A particle in a polyiamond of 46 triangles

·· ·· ·· ▲A ▼B ▲C ▼D ▲E ·· ·· ··
·· ▼F ▲G ▼H ▲I ▼J ▲K ▼L ▲M ·· ··
·· ▲N ▼O ▲P ▼Q ▲R ▼S ▲T ▼U ▲V ▼W
·· ▼X ▲Y ▼Z ▲a ▼b ▲c ▼d ▲e ▼f ▲g
▼h ▲i ▼j ▲k ▼l ▲m ▼n ▲o ▼p ·· ··
·· ·· ·· ▼q ▲r ▼s ▲t ·· ·· ·· ··

These equilateral triangles of side 1 are joined along their common edges. Bound the lowest eigenvalue λ₁ of the continuum −∇² with hard walls. Then enclose the next levels.

Bounds are rounded outwards (lower ones down, upper ones up), and the tabulated levels μ are rounded down. Gaps and ratios come from the printed bounds.

The area is 23√3/2, so Faber–Krahn gives λ₁ ≥ 0.9121. Along the three lattice directions, chord lengths ℓ are at most (5, 5, 5) in P, Q, R, S, T, Z, a, b, c, d, l, m and n; (5, 5, 4) in I, J, K, O, U, Y, j and k; (5, 4, 4) in G, H, L, M, N and X. Each chord costs at least π²/ℓ², |∇ψ|² is 2/3 of the three squared derivatives' sum, and no triangle, listed or not, has a smaller Σ1/ℓ² than the first, so λ₁ ≥ (2π²/3)(1/25 + 1/25 + 1/25) ≥ 0.7895.

Crouzeix–Raviart functions are linear on each triangle and match only at edge midpoints. Their lowest level μ obeys μu = 16u − 4s, where s sums u over the other edges of an edge's two triangles. By Collatz–Wielandt, the largest s/u for any positive u on the 58 inner edges bounds μ from below:

edge | u | s | s/u ≤
AB | 13 | 28 + 21 = 49 | 3.770
AH | 28 | 13 + 38 + 54 = 105 | 3.750
BC | 21 | 13 + 21 + 44 = 78 | 3.715
CD | 21 | 21 + 44 + 13 = 78 | 3.715
CJ | 44 | 21 + 21 + 62 + 61 = 165 | 3.750
DE | 13 | 21 + 25 = 46 | 3.539
EL | 25 | 13 + 50 + 29 = 92 | 3.680
FG | 21 | 38 + 39 = 77 | 3.667
GH | 38 | 28 + 21 + 39 + 54 = 142 | 3.737
GO | 39 | 21 + 38 + 30 + 58 = 147 | 3.770
HI | 54 | 28 + 38 + 62 + 75 = 203 | 3.760
IJ | 62 | 44 + 54 + 75 + 61 = 234 | 3.775
IQ | 75 | 54 + 62 + 78 + 88 = 282 | 3.760
JK | 61 | 44 + 62 + 50 + 73 = 229 | 3.755
KL | 50 | 25 + 61 + 73 + 29 = 188 | 3.760
KS | 73 | 61 + 50 + 87 + 76 = 274 | 3.754
LM | 29 | 25 + 50 + 32 = 107 | 3.690
MU | 32 | 29 + 56 + 35 = 120 | 3.750
NO | 30 | 39 + 16 + 58 = 113 | 3.767
NX | 16 | 30 + 30 = 60 | 3.750
OP | 58 | 39 + 30 + 78 + 72 = 219 | 3.776
PQ | 78 | 75 + 58 + 72 + 88 = 293 | 3.757
PZ | 72 | 58 + 78 + 58 + 76 = 270 | 3.750
QR | 88 | 75 + 78 + 87 + 91 = 331 | 3.762
RS | 87 | 73 + 88 + 91 + 76 = 328 | 3.771
Rb | 91 | 88 + 87 + 85 + 83 = 343 | 3.770
ST | 76 | 73 + 87 + 56 + 68 = 284 | 3.737
TU | 56 | 32 + 76 + 68 + 35 = 211 | 3.768
Td | 68 | 76 + 56 + 71 + 53 = 256 | 3.765
UV | 35 | 32 + 56 + 17 + 27 = 132 | 3.772
VW | 17 | 35 + 27 = 62 | 3.648
Vf | 27 | 35 + 17 + 33 + 16 = 101 | 3.741
XY | 30 | 16 + 58 + 39 = 113 | 3.767
YZ | 58 | 72 + 30 + 39 + 76 = 217 | 3.742
Yj | 39 | 30 + 58 + 22 + 37 = 147 | 3.770
Za | 76 | 72 + 58 + 85 + 71 = 286 | 3.764
ab | 85 | 91 + 76 + 71 + 83 = 321 | 3.777
al | 71 | 76 + 85 + 51 + 56 = 268 | 3.775
bc | 83 | 91 + 85 + 71 + 64 = 311 | 3.747
cd | 71 | 68 + 83 + 64 + 53 = 268 | 3.775
cn | 64 | 83 + 71 + 51 + 35 = 240 | 3.750
de | 53 | 68 + 71 + 33 + 28 = 200 | 3.774
ef | 33 | 27 + 53 + 28 + 16 = 124 | 3.758
ep | 28 | 53 + 33 + 17 = 103 | 3.679
fg | 16 | 27 + 33 = 60 | 3.750
hi | 6 | 22 | 3.667
ij | 22 | 39 + 6 + 37 = 82 | 3.728
jk | 37 | 39 + 22 + 51 + 27 = 139 | 3.757
kl | 51 | 71 + 37 + 27 + 56 = 191 | 3.746
kq | 27 | 37 + 51 + 12 = 100 | 3.704
lm | 56 | 71 + 51 + 51 + 37 = 210 | 3.750
mn | 51 | 64 + 56 + 37 + 35 = 192 | 3.765
ms | 37 | 56 + 51 + 17 + 15 = 139 | 3.757
no | 35 | 64 + 51 + 17 = 132 | 3.772
op | 17 | 28 + 35 = 63 | 3.706
qr | 12 | 27 + 17 = 44 | 3.667
rs | 17 | 37 + 12 + 15 = 64 | 3.765
st | 15 | 37 + 17 = 54 | 3.600

So μ ≥ 16 − 4×321/85 = 76/85, from ab. Liu's bound 1/λ₁ ≤ 1/μ + (0.1893h)² allows for what such functions miss on triangles of side h. With h = 1 it gives λ₁ ≥ 0.8663. From above, take a continuous piecewise linear ψ with these values on the lattice with h = 1/2, where dots lie on the wall:

                 ·   ·   ·   ·   ·
               ·   3   4   4   3   ·
     ·   ·   ·   5   8   9   8   5   ·
       ·   2   7  11  13  13  11   6   ·
         ·   7  12  16  17  15  12   6   ·   ·   ·
       ·   6  11  16  19  18  16  11   6   2   ·
     ·   4   9  14  18  19  17  14   9   4   ·
       ·   5  11  15  17  17  14  10   5   2   ·
 ·   ·   ·   6  11  14  14  12   9   5   ·   ·   ·
   ·   0   2   6   9  10   8   6   4   ·
     ·   ·   ·   4   6   5   ·   ·   ·
               ·   2   3   1   ·
                 ·   ·   ·   ·   ·

With Σψ² = 7697 and Σψψ′ = 21535 over neighbouring pairs, λ₁ ≤ 32(23091 − 21535)/(23091 + 21535) ≤ 1.116. On finer meshes, the same two methods give:

h | edges | μ | lower | upper | gap/upper | time
1/2 | 254 | 1.024 | 1.014 | 1.106 | 8.3% | 10 ms
1/4 | 1060 | 1.045 | 1.042 | 1.075 | 3.1% | 20 ms
1/8 | 4328 | 1.053 | 1.052 | 1.065 | 1.2% | 80 ms
1/16 | 17488 | 1.0564 | 1.0562 | 1.0606 | 0.41% | 1.8 s (also bounding λ₂ to λ₉)

The finest mesh also proves λ₂ ≥ ρ = 2.53. For a normalized trial state u of energy Λ < ρ and a field σ with div σ = −Λu, let η² = ∫|σ − ∇u|². Lehmann–Goerisch gives 1/λ₁ ≤ 1/Λ + ρη²/(Λ²(ρ − Λ)).

degree | triangles | η² | lower | upper Λ | gap/upper | time
2 | 184 | 0.0079 | 1.050 | 1.0641 | 1.3% | 10 ms
4 | 184 | 0.00185 | 1.0564 | 1.0596 | 0.30% | 30 ms
2 | 344, graded | 0.00111 | 1.0574 | 1.059406 | 0.19% | 20 ms
4 | 504, graded | 9.0×10⁻⁶ | 1.058406 | 1.0584222 | 0.0015% | 90 ms

With λ₆ ≥ 5.32 and five trial states of degree 4, the matrix form of the same bound gives:

level | Liu, h = 1/16 | lower | upper | upper over λ₁'s
2 | 2.530 | 2.53630 | 2.53640 | 2.40
3 | 2.731 | 2.73756 | 2.73763 | 2.59
4 | 4.372 | 4.38189 | 4.38218 | 4.14
5 | 5.004 | 5.0195 | 5.0214 | 4.74